Which orbitals give the best lower bound from a few operators: 8 electrons in 6 orbitals of the molecule N=C=C=S with its H–N–C2–C3 dihedral at 150°

The molecule C₂HNS (SMILES N=C=C=S, with its heavy atoms numbered from the left), turned about its N–C2 bond so that the dihedral H–N–C2–C3 is 150° (from 180°). Bond lengths in Å: N–C2 1.23; C3–S 1.58. We keep 8 electrons in 6 atom-centred combinations of RHF/6-31G orbitals, and freeze the other 28. They are 1 = sp(N), 2 = p(N), 3 = p(C2), 4 = p(C3), 5 = p(S), 6 = p′(S).

Let a_p and b_p remove an up and a down electron from orbital p, and E_pq = a_p†a_q + b_p†b_q. Then H = Σ h_pq E_pq + ½ Σ (pq|rs) (E_pq E_rs − δ_qr E_ps) is defined by these rounded integrals, with h_pq = h_qp and (pq|rs) = (qp|rs) = (rs|pq). Any others are set to zero. That can drop small repulsion integrals. With that and the rounding, this H is only a model of the active space. Energies are in millihartree.
h11 = −2809, h22 = −2673, h33 = −2272, h44 = −2180, h55 = −2122, h66 = −2152, h12 = 3, h13 = 3, h14 = −3, h15 = 1, h16 = −30, h23 = −131, h24 = 17, h25 = −15, h26 = −1, h34 = −135, h35 = 16, h36 = 1, h45 = −108, h46 = −2, h56 = −1
(11|11) = 733, (11|22) = 633, (11|33) = 331, (11|44) = 203, (11|55) = 128, (11|66) = 135, (22|22) = 734, (22|33) = 363, (22|44) = 203, (22|55) = 127, (22|66) = 135, (33|33) = 654, (33|44) = 344, (33|55) = 177, (33|66) = 189, (44|44) = 646, (44|55) = 289, (44|66) = 288, (55|55) = 487, (55|66) = 418, (66|66) = 454
(12|12) = 73, (13|13) = 3, (23|23) = 6, (34|34) = 4, (45|45) = 4, (46|46) = 2, (56|56) = 26
(11|16) = −8, (11|23) = −17, (11|24) = 5, (11|25) = 4, (11|34) = −5, (22|16) = −4, (22|23) = −16, (22|24) = 5, (22|25) = 5, (22|34) = −7, (33|16) = 12, (33|23) = −11, (33|34) = −7, (33|35) = 4, (33|45) = −6, (44|12) = −2, (44|16) = 11, (44|23) = −8, (44|24) = 5, (44|34) = −6, (44|45) = −11, (55|16) = −2, (55|23) = −2, (55|34) = −4, (55|35) = 2, (55|45) = −2, (66|16) = −3, (66|23) = −2, (66|34) = −4, (66|45) = −2
(12|13) = −5

E₀ is the lowest energy of this finite-basis H for 8 electrons with total spin 0. ⟨H⟩ is linear in the moments γ_pq = ⟨E_pq⟩ and Γ(pq|rs) = ⟨E_pq E_rs⟩ − δ_qr γ_ps, the spin-free one- and two-electron reduced density matrices (RDMs). As H is real, we can take the state to be real, with γ_pq = γ_qp and Γ(pq|rs) = Γ(rs|pq) = Γ(qp|sr). Minimizing ⟨H⟩ over all values of the moments that meet a chosen set of necessary conditions is a semidefinite program, and gives a lower bound (the variational 2-RDM method, or bootstrap).

Our operators are the excitations E_pq, the triplet excitations M_pq = √6 b_p†a_q, the singlet pairs S_pq = b_q a_p + b_p a_q, the triplet pairs T_pq = √6 a_q a_p, the hole pairs S† and T†, and c_p = √2 a_p and c†. The square roots only clear fractions. Averaging a state over all directions of its spin leaves γ and Γ unchanged, so we always do so, for trial states too. Then γ and Γ determine the averages of our operators' products. Normal ordering gives
⟨S_pq†S_rs⟩ = Γ(pr|qs) + Γ(ps|qr)
⟨T_pq†T_rs⟩ = Γ(pr|qs) − Γ(ps|qr)
For holes, add 2δ_pq w_rs + 2δ_rs w_pq − δ_ps w_rq − δ_rq w_ps to each Γ(pq|rs), where w = δ − γ.

The N-representability conditions that we impose are:
- Sum rules, two for the number of electrons and one for the total spin: Σ γ_pp = 8, Σ_r Γ(pq|rr) = 7γ_pq and Σ_r Γ(pr|rq) = −2γ_pq.
- Box bounds: 0 ≤ γ_pp ≤ 2, 0 ≤ Γ(pp|qq) ≤ 4, and any other γ is within ±1 and Γ within ±2.
- ⟨A†A⟩ ≥ 0 for each single operator A above.
- The square O†O has ⟨O†O⟩ ≥ 0 for every real combination O of the operators in a chosen basis, so that their moment matrix ⟨A†B⟩ is positive semidefinite. It has a block for each type of operator, and the constant 1 counts as type E. Complete blocks give the P (S, T), Q (S†, T†) and G (E, M) conditions.

This H is small enough to diagonalize, so we do that first. To make a trial state, we take the main kets of the exact lowest state, and optimize and round their amplitudes. This trial state, which we don't normalize, gives an upper bound. In its kets, pq creates the singlet pair a_p†b_q† + a_q†b_p†, and pp creates a_p†b_p†.
ψ = 50|11 23 45 66⟩ + 47|11 23 55 66⟩ + 44|11 22 45 66⟩ + 32|11 33 45 66⟩ + 30|11 22 55 66⟩ + 30|11 33 55 66⟩ + 25|11 23 44 66⟩ + 22|11 22 44 66⟩ − 22|11 25 33 66⟩ − 22|11 25 44 66⟩ + 18|11 24 55 66⟩ + 16|11 22 35 66⟩ − 15|11 25 34 66⟩ + 13|11 33 44 66⟩ + 10|11 34 55 66⟩ − 9|11 35 44 66⟩ + 8|11 22 34 66⟩ − 8|11 24 33 66⟩ − 3|22 33 45 66⟩ − 3|22 33 55 66⟩ + |11 22 33 66⟩ − |11 23 44 55⟩ − |22 34 55 66⟩
Its energy is U ≈ −11854.799, and its correlation energy, counted from the determinant of its most occupied natural orbitals, is 64. The orbitals hold 2.00, 1.08, 0.92, 0.85, 1.16 and 2.00 electrons, each rounded separately. By the gap we mean U minus the lower bound, and by a gain or loss a rise or fall of the lower bound. We also solve with complete blocks beforehand, and use that bound and E₀ to judge our progress and decide when to stop.

We start with these operators in the basis:
Complete blocks: E, M
The bound is then −11866.98.

A complete block is the same condition in any orbitals, but a few operators are not, and nor are the box bounds. We add up to 16 operators in these orbitals, and then start again in localized orbitals that span the same space. To set that budget, we made a first run in each set of orbitals, not shown here. Each could go past 16 operators while its gap was still large, but had to stop once it had 28 or more. They added 18 and 16 respectively. We took the smallest number, but at least 16. At each step we look for single operators or small groups that would rule out the current minimizer, and shortlist them, mainly by cheap estimates that use ψ. We try each candidate by solving again, and keep the one that raises the bound most per operator. Those that we show or work through are picked afterwards: the winner, and a sample that favours large gains and violations. Choices are made before rounding, and ties or very near ties are broken arbitrarily. Gains, losses and computed bounds follow from the rounded gaps, so a very small gain or loss shows as zero. Moments, matrix entries, weights and other diagnostics are each rounded from unrounded values, so they can disagree in the last digits, or show as zero when small. Numbers are computed in floating point unless they are called proved. Proved bounds are rounded outwards, and the windows between them come from the printed numbers, as do percentages. By the minimizer we mean the optimal moments, taken near their analytic centre if they aren't unique.

The dual solution is a certificate: it writes ⟨H⟩ as the bound plus nonnegative terms, such as weighted squares. A term's slack is its value in ψ, so the slacks add up to the gap and show where the bound, or ψ, falls short. In a tight certificate, an operator's square can therefore have a large weight only if the operator nearly annihilates ψ. A certificate's split into squares isn't unique, so squares that we quote in different places can come from different splits. If a square averages to −v at the minimizer, forcing it up to zero should raise the bound by about kv²/2, where k is its stiffness. A new operator often gains more than that, since it allows other squares too. One extra solve gives the stiffness of every square: 1/k = gᵀ(∇²Φ)⁻¹g, where g is the gradient of that average with respect to the independent moments, and Φ = −μ Σ log det is the interior-point solver's barrier, summed over the blocks and scalar inequalities, at the central path's point with μ = gap/200.

Step 1. The gap is 12.18. We try 12 candidates, and show 8.
Terms with most slack, taking at most one from each block: the square of M34 − 0.89 M43 + 0.77 M44 − 0.52 M33 + … with weight 11 has 2.6; the square of E33 + 0.37 E22 + 0.35 E11 − 2.19 + … with weight 286 has 1.8.
(a) The minimizer has Γ(23|66) = 1.57 (1.67 in ψ; coefficient −4 in ⟨H⟩, counting every term with this moment) and γ25 = −0.313 (−0.292 in ψ; coefficient −30 in ⟨H⟩). For A = T26†, B = T56† and C = T36†,
⟨A†A⟩ = 6 − 3γ22 − 3γ66 + Γ(22|66) − Γ(26|62) = 0.01
⟨A†B⟩ = −3γ25 + Γ(25|66) − Γ(26|65) = 0.035, ⟨B†B⟩ = 6 − 3γ55 − 3γ66 + Γ(55|66) − Γ(56|65) = 0
⟨A†C⟩ = −3γ23 + Γ(23|66) − Γ(26|63) = −0.05, ⟨B†C⟩ = −3γ35 + Γ(35|66) − Γ(36|65) = 0.01, ⟨C†C⟩ = 6 − 3γ33 − 3γ66 + Γ(33|66) − Γ(36|63) = 0.04
So O = A − 0.8B + 0.7C has ⟨O†O⟩ = −0.11, against less than 0.001 in ψ.
Adding T26†, T36† and T56† would give the enlarged matrix the lowest eigenvalue −0.058, whose eigenvector's square has stiffness 220, which suggests a gain of 0.37. They gain 0.54.
(b) The minimizer has Γ(12|12) = −0.106 (−0.02 in ψ; coefficient 73 in ⟨H⟩), Γ(11|11) = 1.966 (1.998 in ψ), γ11 = 1.983, γ22 = 1.08 and Γ(22|22) = 0.36. For O = S11† + 0.4 S22†,
⟨O†O⟩ = [4 − 4γ11 + 2Γ(11|11)] + 0.16[4 − 4γ22 + 2Γ(22|22)] + 1.6Γ(12|12) = 0.000 + 0.064 − 0.170 = −0.106, against 0.043 in ψ.
Adding S11† and S22† would give eigenvalue −0.088 and stiffness 550, so we expect 2.1. They gain 3.48.
(c) The minimizer has γ25 = −0.313 (−0.292 in ψ; coefficient −30 in ⟨H⟩) and γ55 = 1.19 (1.16 in ψ). For A = T56† and B = T26†,
⟨A†A⟩ = 6 − 3γ55 − 3γ66 + Γ(55|66) − Γ(56|65) = 0
⟨A†B⟩ = −3γ25 + Γ(25|66) − Γ(26|65) = 0.035, ⟨B†B⟩ = 6 − 3γ22 − 3γ66 + Γ(22|66) − Γ(26|62) = 0.01
So O = A − 0.9B has ⟨O†O⟩ = −0.055, against 0.0002 in ψ.
Adding T26† and T56† would give eigenvalue −0.032 and stiffness 340, so we expect 0.17. They gain 0.33.
Gains from other candidates: S11†, S22† and S55† → 3.49; S11† and S23† → 0.44; S11† and S25† → 0.26; S45†, S55† and S66† → 1.55; T26† and T36† → 0.28.
We keep S11† and S22†. To see why S11† and S22† go together, note that S11†|22 33 45 66⟩ = S22†|11 33 45 66⟩. These kets have amplitudes −3 and 32 in ψ, so they cancel in S11† + 0.094 S22†. Its square averages to 0.00037 in ψ, against 0.0037 for S11† alone. The new certificate has S22† in the square of S11† + 0.12 S22†, with weight 150, and its cross terms with S22† supply 70 of the coefficient 73 of Γ(12|12) in ⟨H⟩.

Step 2. The gap is 8.70. We try 24 candidates, and show 8.
Slack in each block or other part of the certificate, leaving out any that rounds to zero: E 4.5, M 4.1, S† 0.1.
The off-diagonal moments that lower the minimizer's energy most, relative to ψ, are γ34 = 0.406 (0.382 in ψ; coefficient −270 in ⟨H⟩), Γ(56|56) = −0.07 (0.00 in ψ; coefficient 26 in ⟨H⟩) and Γ(11|34) = 0.81 (0.76 in ψ; coefficient −10 in ⟨H⟩).
add | lowest eigenvector of the enlarged matrix | eigenvalue −v | eigenvector's square in ψ | k | kv²/2 | gain
S22, S23, S33 | 0.7 S23 − 0.5 S33 − 0.5 S22 | −0.027 | 0.016 | 1300 | 0.47 | 0.63
S22, S23, S44, S45 | 0.7 S44 + 0.6 S22 − 0.4 S23 − 0.3 S45 | −0.10 | 0.035 | 150 | 0.75 | 0.83
S23† | 0.7 S11† + 0.6 S22† + 0.3 S23† | −0.0058 | 0.0046 | 450 | 0.01 | 0.03
S44†, S45†, S55†, S66† | 0.6 S66† + 0.6 S55† + 0.4 S45† + 0.3 S22† + … | −0.18 | 0.041 | 68 | 1.1 | 2.33
S45†, S55†, S66† | 0.7 S55† + 0.7 S66† + 0.3 S45† + 0.2 S22† + … | −0.15 | 0.028 | 97 | 1.1 | 1.49
S55† | S11† + 0.2 S22† + 0.1 S55† | −0.0043 | 0.0082 | 350 | <0.01 | 0.01
S66† | 0.9 S66† − 0.4 S11† + 0.07 S22† | −0.0078 | 0.0048 | 350 | 0.01 | 0.02
T23†, T25†, T34†, T45† | 0.7 T45† + 0.5 T23† − 0.5 T25† − 0.1 T34† | −0.047 | 0.016 | 270 | 0.30 | 0.38
We keep S44†, S45†, S55† and S66†. Note that S55†|11 23 44 66⟩ = −S45†|11 23 45 66⟩. These kets have amplitudes 25 and 50 in ψ, so they cancel in S55† + 0.5 S45†. Its square averages to 0.013 in ψ, against 0.27 for S55† alone. The new certificate has S45† in the square of S55† + 0.68 S45† + 0.29 S44† + 0.05 S22† + …, with weight 44, and its cross terms with S45† supply −153 of the coefficient −216 of γ45 in ⟨H⟩.

Step 3. The gap is 6.37. We try 20 candidates, and show 7.
Terms with most slack: the square of M44 + 0.87 M34 − 0.78 M43 + 0.58 M55 + … with weight 12 has 1.7; the square of E33 + 0.52 E22 + 0.44 E11 − 2.02 + … with weight 184 has 1.3; the square of S55† + 0.67 S45† + 0.31 S11† + 0.29 S44† + … with weight 43 has 0.37.
(a) The minimizer has Γ(22|23) = 0.455 (0.469 in ψ; coefficient −32 in ⟨H⟩) and Γ(22|22) = 0.363 (0.374 in ψ). For A = S22†, B = S23† and C = S44†,
⟨A†A⟩ = 4 − 4γ22 + 2Γ(22|22) = 0.423
⟨A†B⟩ = −2γ23 + 2Γ(22|23) = −0.724, ⟨B†B⟩ = 2 − γ22 − γ33 + Γ(22|33) + Γ(23|32) = 1.254
⟨A†C⟩ = 2Γ(24|24) = −0.138, ⟨B†C⟩ = 2Γ(24|34) = 0.00, ⟨C†C⟩ = 4 − 4γ44 + 2Γ(44|44) = 0.92
So O = A + 0.6B + 0.1C has ⟨O†O⟩ = −0.013, against 0.018 in ψ.
Adding S23† would give eigenvalue −0.027 and stiffness 300, so we expect 0.11. It gains 0.33.
(b) The minimizer has Γ(34|34) = −0.01 (0.06 in ψ; coefficient 4 in ⟨H⟩) and Γ(33|33) = 0.237 (0.268 in ψ). For A = S33†, B = S23†, C = S34† and D = S44†,
⟨A†A⟩ = 4 − 4γ33 + 2Γ(33|33) = 0.813
⟨A†B⟩ = −2γ23 + 2Γ(23|33) = −0.912, ⟨B†B⟩ = 2 − γ22 − γ33 + Γ(22|33) + Γ(23|32) = 1.25
⟨A†C⟩ = −2γ34 + 2Γ(33|34) = −0.463, ⟨B†C⟩ = −γ24 + Γ(23|34) + Γ(24|33) = 0.191, ⟨C†C⟩ = 2 − γ33 − γ44 + Γ(33|44) + Γ(34|43) = 0.83
⟨A†D⟩ = 2Γ(34|34) = −0.015, ⟨B†D⟩ = 2Γ(24|34) = 0.00, ⟨C†D⟩ = −2γ34 + 2Γ(34|44) = −0.50, ⟨D†D⟩ = 4 − 4γ44 + 2Γ(44|44) = 0.92
So O = A + 0.6B + 0.6C + 0.3D has ⟨O†O⟩ = −0.057, against 0.043 in ψ.
Adding S23†, S33† and S34† would give eigenvalue −0.059 and stiffness 390, so we expect 0.68. They gain 1.36, and separately they gain 0.33, 0.16 and 0.08.
Gains from other candidates: S24† → 0.06; S33† → 0.16; S33† and S34† → 0.73; S34† → 0.08; S56† → 0.01.
We keep S23†, S33† and S34†. The operator S23† + 1.1 S22† puts an electron into the bonding combination of p(C2) and p(N), φ3 + 1.1φ2 (where φ_p is orbital p), which already holds 1.84 electrons. So its square averages to only 0.18 in ψ, against 1.3 for S23† alone. The new certificate has S23† in the square of S22† + 0.91 S23† + 0.6 S33† + 0.49 S11† + …, with weight 16, and its cross terms with S23† supply −91 of the coefficient −262 of γ23 in ⟨H⟩.

Step 4. The gap is 5.01. We try 17 candidates.
Off the diagonal, the energy is lowered most by γ34 = 0.396 (0.382 in ψ; coefficient −270 in ⟨H⟩), Γ(11|25) = −0.63 (−0.58 in ψ; coefficient 8 in ⟨H⟩) and Γ(12|12) = −0.023 (−0.019 in ψ; coefficient 73 in ⟨H⟩).
As a check, we then solve for each operator not yet in block S†, with these gains: S12† → 0.01; S13† → 0.01; S14† → 0.01; S15† → 0.01; S16† → 0.01; S24† → 0.31; S25† → 0.19; S26† → 0.00; S35† → 0.19; S36† → 0.01; S46† → 0.01; S56† → 0.01.
The best of these is also the best of our candidates. We keep S24†, which puts a singlet pair into p(N) and p(C3). The new certificate has S24† in the square of S55† − 0.25 S44† + 0.23 S45† + 0.22 S24† − 0.12 S34† + …, with weight 57, and its cross terms with S24† supply −2.9 of the coefficient −16 of Γ(23|44) in ⟨H⟩.

Step 5. The gap is 4.70. We try 17 candidates, and show 6.
Slack by part: E 2.44, M 1.54, S† 0.72.
add | eigenvector | −v | in ψ | k | kv²/2 | gain
S23, S33, S34 | 0.8 S33 − 0.4 S23 − 0.3 S34 | −0.012 | 0.0058 | 4100 | 0.30 | 0.34
S15† | 0.7 S15† + 0.6 S22† + 0.3 S23† − 0.2 S44† + … | −0.0012 | 0.0011 | 500 | <0.01 | 0.00
S25† | 0.6 S24† − 0.5 S22† − 0.4 S44† + 0.3 S25† + … | −0.010 | 0.0048 | 1300 | 0.07 | 0.17
S35† | 0.6 S22† + 0.5 S35† − 0.4 S24† − 0.2 S33† + … | −0.010 | 0.0072 | 1400 | 0.07 | 0.14
S46† | 0.7 S46† − 0.4 S33† − 0.4 S23† − 0.3 S55† + … | −0.0020 | 0.0056 | 540 | <0.01 | 0.01
T23, T34, T45 | 0.6 T23 − 0.6 T34 + 0.6 T45 | −0.015 | 0.026 | 1600 | 0.18 | 0.23
We keep S25†, which puts a singlet pair into p(N) and p(S).

Step 6. The gap is 4.53. We try 34 candidates, and show 4.
Terms with most slack: the square of E33 + 0.97 E22 + 0.85 E11 − 3.21 + … with weight 163 has 1.3; the square of M44 + 0.63 M54 − 0.62 M52 − 0.52 M45 + … with weight 8.2 has 0.5.
Gains from some candidates: S23, S33 and S34 → 0.30; S35† → 0.09; T23, T34 and T45 → 0.20; T23†, T25†, T34† and T45† → 0.50.
A larger group can help where its members can't. So when progress is slow, we may also add many of a block's operators at once, and repeatedly drop those that the certificate needs least. Of the groups along the way that are small enough for one step (never over 14) and keep over 15% of the gain that the pruning starts with, we take the one that gains most per operator. Blocks that are hardly violated or lack fewer than four operators are left out. A dash means that the operators added gain too little to be worth pruning, or that pruning left no such group.
block | lowest eigenvalue if complete | missing operators | gain from all | group left by pruning | its gain | per operator
S | −0.078 | 21 | 1.89 | S23, S24, S33, S34, S35 | 0.95 | 0.19
S† | −0.0094 | 10 | 0.25 | – | – | –
T | −0.024 | 15 | 0.43 | T23, T25, T34, T45 | 0.41 | 0.10
T† | −0.027 | 15 | 0.64 | T23†, T25†, T34†, T45† | 0.50 | 0.13
We keep S23, S24, S33, S34 and S35.

With 16 operators added, the bound is −11858.38 and the gap is 3.58.

The sum-of-squares certificate for the conditions that we chose, rounded to rational numbers and verified in exact arithmetic, proves E₀ ≥ −11858.39. These are some of its main squares:
weight | operator | slack
263 | E22 + 0.68 E11 + 0.36 E33 − 2.36 + … | 0.54
30 | M54 − 0.56 M55 − 0.48 M45 + 0.26 M44 + … | 0.23
26 | M32 − 0.53 M33 + 0.4 M22 + 0.34 M34 + … | 0.40
Note that M54|11 23 44 66⟩ = M55|11 23 45 66⟩. These kets have amplitudes 25 and 50 in ψ, so they cancel in M54 − 0.5 M55. Its square averages to 0.20 in ψ, against 0.53 for M54 alone.

With the trial state, we have proved −11858.39 ≤ E₀ ≤ −11854.79, a window of 3.60, or 5.6% of ψ's correlation energy. Our earlier diagonalization gave E₀ ≈ −11855.31, so the lower bound is off by 3.08 and the upper by 0.52.

Now take localized orbitals. In terms of the first set of orbitals χ, they are:
1 = sp(N) ≈ χ1
2 = π(N–C2) ≈ 0.72χ2 + 0.66χ3 + 0.18χ4 − 0.08χ5
3 = π(C3–S) ≈ −0.15χ2 + 0.09χ3 + 0.60χ4 + 0.78χ5
4 = p(S) ≈ χ6
5 = π*(C3–S) ≈ −0.12χ2 − 0.15χ3 + 0.77χ4 − 0.60χ5
6 = π*(N–C2) ≈ 0.67χ2 − 0.73χ3 + 0.08χ4 + 0.15χ5
The integrals are rounded afresh, so E₀ may change a little:
h11 = −2809, h22 = −2626, h33 = −2266, h44 = −2153, h55 = −2044, h66 = −2310, h12 = 4, h13 = −2, h14 = −30, h15 = 1, h16 = 1, h23 = −12, h24 = −1, h25 = 44, h26 = −169, h34 = −1, h35 = −66, h36 = 71, h45 = 1, h46 = −3, h56 = 119
(11|11) = 733, (11|22) = 465, (11|33) = 165, (11|44) = 135, (11|55) = 187, (11|66) = 478, (22|22) = 488, (22|33) = 204, (22|44) = 163, (22|55) = 244, (22|66) = 501, (33|33) = 394, (33|44) = 361, (33|55) = 398, (33|66) = 217, (44|44) = 454, (44|55) = 333, (44|66) = 174, (55|55) = 459, (55|66) = 259, (66|66) = 538
(12|12) = 34, (13|13) = 2, (15|15) = 2, (16|16) = 39, (23|23) = 12, (25|25) = 22, (26|26) = 153, (34|34) = 17, (35|35) = 117, (36|36) = 18, (45|45) = 10, (56|56) = 14
(11|14) = −8, (11|15) = −3, (11|23) = −32, (11|25) = −54, (11|26) = 148, (11|35) = 40, (11|36) = −58, (11|46) = 2, (11|56) = −10, (22|14) = 4, (22|23) = −8, (22|25) = −51, (22|26) = 29, (22|35) = 56, (22|36) = −53, (22|46) = 2, (22|56) = 16, (33|14) = 2, (33|23) = 15, (33|25) = 38, (33|26) = −34, (33|35) = −2, (33|36) = 36, (33|56) = 5, (44|14) = −3, (44|23) = 2, (44|25) = 29, (44|26) = −26, (44|35) = −63, (44|36) = 39, (44|46) = −2, (44|56) = −8, (55|14) = 6, (55|15) = 2, (55|23) = 30, (55|25) = 45, (55|26) = −48, (55|35) = 66, (55|36) = 29, (55|56) = 22, (66|14) = 4, (66|23) = −3, (66|25) = −52, (66|26) = 12, (66|35) = 58, (66|36) = −56, (66|46) = 2, (66|56) = 22
(12|13) = −7, (12|15) = −6, (12|16) = 34, (13|16) = −7, (14|23) = 2, (14|26) = −7, (14|35) = 6, (14|56) = 3, (15|16) = −5, (23|25) = 9, (23|26) = −32, (23|35) = 23, (23|36) = 3, (23|56) = 9, (25|26) = −11, (25|35) = 9, (25|36) = 15, (26|35) = −11, (26|36) = −12, (26|56) = −32, (34|45) = −11, (34|46) = 3, (35|36) = −12, (35|56) = 25, (45|46) = −2

As before, we first diagonalize H, solve with complete blocks, and make a trial state:
ψ = 200|11 22 33 44⟩ − 42|11 22 44 55⟩ − 39|11 33 44 66⟩ + 12|11 22 44 56⟩ − 11|11 25 36 44⟩ + 9|11 33 44 56⟩ − 8|11 23 44 66⟩ + 8|11 44 55 66⟩ + 6|11 22 35 44⟩ − 6|22 33 44 66⟩ − 5|11 22 44 66⟩ − 4|11 26 35 44⟩ − 4|11 33 44 55⟩ − 2|11 22 33 55⟩ − 2|11 22 36 44⟩ − 2|11 23 44 55⟩ + |11 25 44 66⟩ − |11 35 44 66⟩ − |11 36 44 55⟩ + |22 33 44 56⟩
Its energy is U ≈ −11859.884, and its correlation energy, counted from its first ket, is 63. The orbitals hold 2.00, 1.91, 1.89, 2.00, 0.10 and 0.10 electrons.

With the same starting basis, the bound is −11870.80.

In tables, O combines the new operators, and perhaps some already in the basis, so that its square has a negative average at the minimizer.

Steps 1 to 3, showing only what we keep:
step | gap | add | O | ⟨O†O⟩ | in ψ | gain
1 | 10.92 | S11†, S22†, S55†, S66† | S22† + 0.9 S11† + 0.3 S66† + 0.2 S55† | −0.35 | 0.17 | 2.72
2 | 8.20 | S26† | S11† + 0.9 S26† | −0.051 | 0.0075 | 0.64
3 | 7.56 | S33†, S44†, S56† | S44† + 0.9 S33† + 0.2 S55† − 0.1 S56† | −0.16 | 0.002 | 1.77

Step 4. The gap is 5.79. We try 18 candidates.
Slack by part: E 2.8, M 2.2, S† 0.8.
Terms with most slack: the square of E66 + 0.87 E22 − 0.77 E26 − 2.83 + … with weight 110 has 1.2; the square of M66 − 0.98 M56 − 0.97 M55 + 0.91 M65 + … with weight 4.5 has 0.8; the square of S22† + 0.76 S33† + 0.46 S11† − 0.37 S26† + … with weight 19 has 0.6.
Off the diagonal, the energy is lowered most by Γ(11|26) = −0.016 (−0.001 in ψ; coefficient 296 in ⟨H⟩), Γ(11|25) = 0.04 (0.01 in ψ; coefficient −108 in ⟨H⟩) and Γ(26|26) = −0.391 (−0.366 in ψ; coefficient 153 in ⟨H⟩).
As a check, we then solve for each operator not yet in block S†, with these gains: S12† → 0.01; S13† → 0.00; S14† → 0.01; S15† → 0.01; S16† → 0.00; S23† → 0.10; S24† → 0.00; S25† → 0.21; S34† → 0.01; S35† → 0.40; S36† → 0.14; S45† → 0.00; S46† → 0.00.
The best of these is also the best of our candidates. We keep S35†, which puts a singlet pair into π(C3–S) and π*(C3–S). Since S35† puts an electron into the nearly full π(C3–S), it nearly annihilates ψ, and its square averages to only 0.014 there. The new certificate has S35† in the square of S22† + 0.64 S35† − 0.51 S44† − 0.34 S33† + …, with weight 15, and its cross terms with S35† supply −19 of the coefficient −22 of Γ(34|54) in ⟨H⟩.

Step 5. The gap is 5.39. We try 17 candidates, and show 9.
(a) The minimizer has γ55 = 0.117 (0.104 in ψ) and Γ(33|36) = −0.042 (−0.017 in ψ; coefficient 72 in ⟨H⟩). For A = S35†, B = S36† and C = S33†,
⟨A†A⟩ = 2 − γ33 − γ55 + Γ(33|55) + Γ(35|53) = 0.013
⟨A†B⟩ = −γ56 + Γ(33|56) + Γ(35|63) = 0.037, ⟨B†B⟩ = 2 − γ33 − γ66 + Γ(33|66) + Γ(36|63) = 0.090
⟨A†C⟩ = −2γ35 + 2Γ(33|35) = 0.034, ⟨B†C⟩ = −2γ36 + 2Γ(33|36) = −0.018, ⟨C†C⟩ = 4 − 4γ33 + 2Γ(33|33) = 0.21
So O = A − 0.4B − 0.2C has ⟨O†O⟩ = −0.010, against 0.0024 in ψ.
Adding S36† would give eigenvalue −0.015 and stiffness 2600, so we expect 0.29. It gains 0.58.
(b) The minimizer has Γ(25|63) = 0.028 (0.012 in ψ; coefficient 30 in ⟨H⟩) and Γ(23|65) = −0.025 (−0.015 in ψ; coefficient 18 in ⟨H⟩). For A = T26, B = T35 and C = T25,
⟨A†A⟩ = Γ(22|66) − Γ(26|62) = 0.054
⟨A†B⟩ = Γ(23|65) − Γ(25|63) = −0.053, ⟨B†B⟩ = Γ(33|55) − Γ(35|53) = 0.047
⟨A†C⟩ = Γ(22|56) − Γ(25|62) = −0.103, ⟨B†C⟩ = Γ(23|55) − Γ(25|53) = 0.022, ⟨C†C⟩ = Γ(22|55) − Γ(25|52) = 0.25
So O = A + 0.7B + 0.3C has ⟨O†O⟩ = −0.027, against 0.019 in ψ.
Adding T25, T26 and T35 would give eigenvalue −0.017 and stiffness 1000, so we expect 0.14. They gain 0.23.
Gains from other candidates: S12† → 0.01; S14† → 0.01; S23† → 0.07; S23†, S25† and S36† → 0.93; S25† → 0.30; S34† → 0.01; T26†, T35† and T36† → 0.38.
We keep S36†, which puts a singlet pair into π(C3–S) and π*(N–C2). The new certificate has S36† in the square of S35† − 0.4 S36† − 0.26 S33† − 0.24 S26† + …, with weight 53, and its cross terms with S36† supply 42 of the coefficient 238 of γ56 in ⟨H⟩.

Step 6. The gap is 4.81. We try 16 candidates, and show 7.
add | eigenvector | −v | in ψ | k | kv²/2 | gain
S12† | 0.7 S12† + 0.4 S33† + 0.3 S35† + 0.3 S44† + … | −0.0036 | 0.0053 | 340 | <0.01 | 0.01
S14† | 0.7 S14† + 0.6 S33† + 0.2 S44† + 0.2 S22† + … | −0.0088 | 0.0030 | 75 | <0.01 | 0.02
S16† | 0.7 S16† − 0.4 S33† − 0.4 S44† − 0.2 S11† + … | −0.0018 | 0.0038 | 1200 | <0.01 | 0.01
S25† | 0.6 S11† − 0.5 S25† + 0.5 S26† − 0.4 S36† + … | −0.015 | 0.0063 | 990 | 0.11 | 0.28
S46† | 0.6 S44† − 0.6 S46† + 0.5 S35† − 0.2 S36† + … | −0.0017 | 0.0015 | 970 | <0.01 | 0.01
T25, T26, T35 | 0.8 T26 + 0.6 T35 + 0.2 T25 | −0.018 | 0.012 | 1200 | 0.19 | 0.30
T26†, T35†, T36† | 0.8 T35† + 0.6 T26† − 0.2 T36† | −0.025 | 0.0083 | 940 | 0.29 | 0.44
We keep S25†, which puts a singlet pair into π(N–C2) and π*(C3–S).

Steps 7 and 8, showing only what we keep:
step | gap | add | O | ⟨O†O⟩ | in ψ | gain
7 | 4.53 | S22, S33, S55, S66 | S55 + S66 + 0.3 S22 + 0.3 S33 | −0.18 | 0.077 | 0.80
8 | 3.73 | S23† | S35† + 0.8 S44† + 0.6 S23† − 0.3 S36† + 0.06 S55† | −0.0093 | 0.0073 | 0.20

With 16 operators added, the bound is −11863.41 and the gap is 3.53.

The sum-of-squares certificate for the conditions that we chose, rounded to rational numbers and verified in exact arithmetic, proves E₀ ≥ −11863.42. These are some of its main squares:
weight | operator | slack
326 | E66 + 0.96 E11 + 0.92 E22 − 4.07 + … | 0.49
197 | E26 + 0.32 E11 + 0.2 E62 − 0.47 + … | 0.55
49 | M35 − 0.36 M55 − 0.19 M53 − 0.14 M11 + … | 0.33
The sum E22 + E66 counts the electrons in π(N–C2) and π*(N–C2) together, and that number fluctuates much less than its parts: its variance is 0.020 in ψ, against 0.17 for E66 alone.

With the trial state, we have proved −11863.42 ≤ E₀ ≤ −11859.88, a window of 3.54, or 5.6% of ψ's correlation energy. Our earlier diagonalization gave E₀ ≈ −11860.13, so the lower bound is off by 3.29 and the upper by 0.25.

Each set of orbitals has its own trial state, and complete blocks would leave them gaps of 2.214 and 1.823. So to compare them, we give how far each gap is above that:
operators added, at most | atom-centred orbitals | localized orbitals
0 | 9.97 | 9.10
3 | 6.49 | 9.10
6 | 4.16 | 5.74
10 | 2.49 | 2.99
13 | 2.32 | 2.71
16 | 1.37 | 1.71